Ising model on the fcc lattice of corners and face centres, with J₁, J₁′, J₂, J₂′ and J₃

The infinite fcc lattice of corners and face centres consists of the integer points (x, y, z) with no odd coordinate (type A) or two (type B), with metric R² = x² + y² + z². Each site has a spin σ = ±1, and H = Σ J σᵢσⱼ, counting each pair once, with couplings labelled by symmetry class.

class | R² | example | pairs per site
1 | 2 | (0,0,0) to (1,1,0), A–B | 3
1′ | 2 | (1,1,0) to (1,0,1), B–B | 3
2 | 4 | (−1,1,0) to (1,1,0), B–B, ends share 2 class-1 neighbours | 3/2
2′ | 4 | (0,0,0) to (2,0,0), A–A | 3/4
3 | 6 | (0,0,0) to (2,1,1), A–B | 6

Bound the ground-state energy per site, E₀, for (J₁, J₁′, J₂, J₂′, J₃) = (3, 1, −1, −2, −2), (3, 3, 3, −1, 2), (−5, 1, 2, 1, 2) and (−3, −1, 2, −1, 1).

With spatial averages C = ⟨σᵢσⱼ⟩, the energy per site is E = 3J₁C₁ + 3J₁′C₁′ + (3/2)J₂C₂ + (3/4)J₂′C₂′ + 6J₃C₃. An inequality that holds in every state of a small cluster can be averaged over all the cluster's symmetry images. That makes it a linear constraint on these moments in any configuration, periodic or not. Below, a, b, c, … are the values on a cluster's sites, in order, and brackets give the classes of their pairs. Each step adds a constraint that the last optimum violates, and minimizes E again. The steps were picked from a wider search, with the final certificate known.

For (3, 1, −1, −2, −2), E = 9C₁ + 3C₁′ − (3/2)C₂ − (3/2)C₂′ − 12C₃. Term by term, E ≥ −27 at the moments (C₁, C₁′, C₂, C₂′, C₃) = (−1, −1, 1, 1, 1).
On the triangle a (0,0,0), b (2,1,1), c (1,2,1) [bc in class 1′; ab, ac in 3], ⟨(b+c−a)²⟩ = 3 + 2C₁′ − 4C₃ ≥ 1, as the sum is odd, so L₁ = 1 + C₁′ − 2C₃ ≥ 0. It was −2 at the last optimum; now linear programming gives E ≥ −21 at (−1, 1, 1, 1, 1).
On the right triangle a (0,0,0), b (2,0,0), c (0,1,1) [ac in 1; ab in 2′; bc in 3], (a−b+c)² ≥ 1 gives L₂ = 1 + C₁ − C₂′ − C₃ ≥ 0. It was −2; now E ≥ −18 at (−1, 1, 1, −1, 1).
On (0,0,0), (2,0,0), (1,1,0) [ac, bc in 1; ab in 2′], (a+b+c)² ≥ 1 gives L₃ = 1 + 2C₁ + C₂′ ≥ 0. It was −2; now E ≥ −13 at (−1/3, 1, 1, −1/3, 1).
On (0,0,0), (2,0,0), (1,2,1) [ab in 2′; ac, bc in 3], (a+b−c)² ≥ 1 gives L₄ = 1 + C₂′ − 2C₃ ≥ 0. It was −4/3; now E ≥ −12 at (−1/2, 0, 1, 0, 1/2).
The certificate is E + 12 = 3L₁ + (9/2)L₂ + (9/4)L₃ + (3/4)L₄ + (3/2)(1 − C₂), in which no term is negative. From above, a search of periodic cells suggests σ = −1 only at (0,0,0), (2,0,0), (2,2,0), (0,1,1), (1,2,1), (3,2,1), (0,3,1), (2,0,2), (1,1,2), (3,1,2), (1,3,2), (3,3,2), (0,1,3), (1,2,3), (3,2,3), (0,3,3), with periods (4,0,0), (0,4,0), (0,0,4) (32-site cell). Per cell 72 of 96, 48 of 96, 0 of 48, 12 of 24 and 48 of 192 pairs are antiparallel, which matches the optimum, so E₀ = −12.
Relative to the ordering energy (a uniformly random configuration’s energy minus this one’s), 12, the gap went 125%, 75%, 50%, 8.3%, 0, and dropping one constraint reopens it to 25% (L₁), 75% (L₂), 25% (L₃) or 8.3% (L₄). For general couplings the multipliers are 3J₁′ on L₁, (6J₁ − 12J₁′ − 3J₂′ − 12J₃)/8 on L₂, (18J₁ + 12J₁′ + 3J₂′ + 12J₃)/16 on L₃, (3J₂′ − 6J₁ − 36J₁′ − 36J₃)/16 on L₄ and −3J₂/2 on (1 − C₂). Varying J₁′ alone, the proof holds for 0 ≤ J₁′ ≤ 4/3.

For (3, 3, 3, −1, 2), E = 9C₁ + 9C₁′ + (9/2)C₂ − (3/4)C₂′ + 12C₃. With L₁ to L₄, E ≥ −141/4 at (−1, −1, −1, 1, −1).
On the sites of L₁, (a+b+c)² ≥ 1 gives L₅ = 1 + C₁′ + 2C₃ ≥ 0. It was −2; now E ≥ −79/4 at (−2/3, −1, −1, 1/3, 0).
On (0,0,0), (−1,1,0), (1,1,0) [ab, ac in 1; bc in 2], (a+b+c)² ≥ 1 gives L₆ = 1 + 2C₁ + C₂ ≥ 0. It was −4/3; now E ≥ −57/4 at (0, −1, −1, 1, 0).
On (1,1,0), (1,0,1), (0,1,1) [all pairs in class 1′], (a+b+c)² ≥ 1 gives L₇ = 1 + 3C₁′ ≥ 0. It was −2; now E ≥ −49/4 at (−1/3, −1/3, −1/3, 1, −1/3).
On a (1,0,−1), b (1,−1,0), c (0,0,0), d (1,1,0), e (1,0,1) [ac, bc, cd, ce in 1; ab, ad, be, de in 1′; ae, bd in 2], ⟨(a+b+c+d+e)²⟩ = 5 + 8C₁ + 8C₁′ + 4C₂ ≥ 1, so L₈ = 1 + 2C₁ + 2C₁′ + C₂ ≥ 0. It was −2/3; now E ≥ −45/4 at (−1/2, 0, 0, 1, −1/2).
The certificate is E + 45/4 = 6L₅ + 3L₆ + (3/2)L₈ + (3/4)(1 − C₂′). Take σ = +1 only at (0,0,0), (2,0,0), (0,2,0), (2,2,0), (3,3,0), (0,1,1), (2,1,1), (0,0,2), (2,0,2), (0,2,2), (2,2,2), (3,3,2), (1,0,3), (1,2,3), with periods (4,0,0), (0,4,0), (0,0,4) (32-site cell). Per cell 72 of 96, 48 of 96, 24 of 48, 0 of 24 and 144 of 192 pairs are antiparallel, which matches the optimum, so E₀ = −45/4.
Relative to the ordering energy, 45/4, the gap went 213%, 76%, 27%, 8.9%, 0, and dropping one constraint reopens it to 53% (L₅), 53% (L₆) or 8.9% (L₈). For general couplings the multipliers are 3J₁ − 3J₂ on L₂, (3J₁ − 3J₂ + 6J₃)/2 on L₅, (3J₁ − 6J₁′ + 3J₂ + 6J₃)/4 on L₆, (6J₁′ + 3J₂ − 3J₁ − 6J₃)/4 on L₈ and (12J₂ − 12J₁ − 3J₂′)/4 on (1 − C₂′). Varying J₂′ alone, the proof holds for J₂′ ≤ 0.

For (−5, 1, 2, 1, 2), E = −15C₁ + 3C₁′ + 3C₂ + (3/4)C₂′ + 12C₃. With L₁ to L₈, E ≥ −111/4 at (1, 1, −1, −1, −1).
On the sites of L₆, (b+c−a)² ≥ 1 gives L₉ = 1 − 2C₁ + C₂ ≥ 0. It was −2; now E ≥ −87/4 at (1, 1, 1, −1, −1).
On the sites of L₄, (a+b+c)² ≥ 1 gives L₁₀ = 1 + C₂′ + 2C₃ ≥ 0. It was −2; now E ≥ −81/4 at (1, 1, 1, 1, −1).
On the sites of L₂, (b+c−a)² ≥ 1 gives L₁₁ = 1 − C₁ − C₂′ + C₃ ≥ 0. It was −2; now E ≥ −69/4 at (1, −1/3, 1, −1/3, −1/3).
On (0,0,0), (1,1,0), (1,0,1) [ab, ac in 1; bc in 1′], (b+c−a)² ≥ 1 gives L₁₂ = 1 − 2C₁ + C₁′ ≥ 0. It was −4/3; now E ≥ −27/2 at (1/2, 0, 0, 0, −1/2).
On a (2,1,−1), b (0,0,0), c (1,1,0), d (0,2,0), e (2,1,1) [bc, cd in 1; ac, ce in 1′; ae in 2; bd in 2′; ab, ad, be, de in 3], ⟨(a+b−c+d+e)²⟩ = 5 − 4C₁ − 4C₁′ + 2C₂ + 2C₂′ + 8C₃ ≥ 1, so L₁₃ = 2 − 2C₁ − 2C₁′ + C₂ + C₂′ + 4C₃ ≥ 0. It was −1; now E ≥ −237/20 at (2/5, −1/5, −1/5, 1/5, −2/5).
On a (1,−1,0), b (0,0,0), c (2,0,0), d (1,1,0), e (1,0,1) [ab, ac, bd, be, cd, ce in 1; ae, de in 1′; ad in 2; bc in 2′], ⟨(a−b−c+d+e)²⟩ = 5 − 12C₁ + 4C₁′ + 2C₂ + 2C₂′ ≥ 1, so L₁₄ = 2 − 6C₁ + 2C₁′ + C₂ + C₂′ ≥ 0. It was −4/5; now E ≥ −21/2 at (1/2, 0, 1, 0, −1/2).
The certificate is E + 21/2 = (9/4)L₅ + (9/4)L₁₁ + (21/16)L₁₃ + (27/16)L₁₄. Take σ = −1 only at (0,0,0), (2,0,0), (1,1,0), (3,1,0), (0,2,0), (1,3,0), (3,3,0), (1,0,1), (3,0,1), (0,1,1), (0,3,1), (0,0,2), (1,0,3), (3,0,3), (0,1,3), (0,3,3), with periods (4,0,0), (0,4,0), (0,0,4) (32-site cell). Per cell 24 of 96, 48 of 96, 0 of 48, 12 of 24 and 144 of 192 pairs are antiparallel, which matches the optimum, so E₀ = −21/2.
Relative to the ordering energy, 21/2, the gap went 164%, 107%, 93%, 64%, 29%, 13%, 0, and dropping one constraint reopens it to 11% (L₅), 21% (L₁₁), 17% (L₁₃) or 13% (L₁₄). The simpler choice of σ = −1 only at (0,0,0), (1,1,0), (1,0,1), (0,1,1), (0,0,2), (1,3,2), (1,0,3), (0,3,3), with periods (2,0,2), (2,0,−2), (0,4,0) (16-site cell) has moments (1/3, 0, −1/3, 1/3, −1/3), so the certificate's nonzero term is L₅ = 1/3, and it lies (9/4)·(1/3) = 3/4 above the lower bound.

For (−3, −1, 2, −1, 1), E = −9C₁ − 3C₁′ + 3C₂ − (3/4)C₂′ + 6C₃. With L₁ to L₁₄, E ≥ −31/4 at (5/6, 1, 2/3, 1/3, 1/6).
On (0,0,0), (1,1,0), (2,1,1) [ab in 1; bc in 1′; ac in 3], (a−b+c)² ≥ 1 gives L₁₅ = 1 − C₁ − C₁′ + C₃ ≥ 0. It was −2/3; now E ≥ −27/4 at (1/2, 1/3, 0, 1/3, −1/6).
On a (0,1,−1), b (0,0,0), c (2,0,0), d (1,1,0), e (0,1,1) [ab, bd, be, cd in 1; ad, de in 1′; ae in 2; bc in 2′; ac, ce in 3], ⟨(a−b+c−d+e)²⟩ = 5 − 4C₁ − 4C₁′ + 2C₂ − 2C₂′ + 4C₃ ≥ 1, so L₁₆ = 2 − 2C₁ − 2C₁′ + C₂ − C₂′ + 2C₃ ≥ 0. It was −1/3; now E ≥ −25/4 at (1/3, 0, −1/3, 1/3, −1/3).
The certificate is E + 25/4 = (1/4)L₉ + (1/2)L₁₁ + (5/8)L₁₃ + (5/8)L₁₄ + (3/2)L₁₆. Take σ = −1 only at (0,0,0), (1,1,0), (1,0,1), (0,1,1), (0,0,2), (1,3,2), (1,0,3), (0,3,3), with periods (2,0,2), (2,0,−2), (0,4,0) (16-site cell). Per cell 16 of 48, 24 of 48, 16 of 24, 4 of 12 and 64 of 96 pairs are antiparallel, which matches the optimum, so E₀ = −25/4.
Relative to the ordering energy, 25/4, the gap went 24%, 8.0%, 0, and dropping one constraint reopens it to 0.80% (L₉), 2.0% (L₁₁), 8.0% (L₁₃), 8.0% (L₁₄) or 8.0% (L₁₆). As C₁ = 1/3 + (2/3)L₉ + (1/3)L₁₁ + (1/6)L₁₃ − (1/3)L₁₄ − (1/2)L₁₆, any configuration within ε of E₀ has 1/3 − (8/15)ε ≤ C₁ ≤ 1/3 + (8/3)ε.

The searches whose results were kept took 0.06 s, with candidate clusters and inequalities already listed.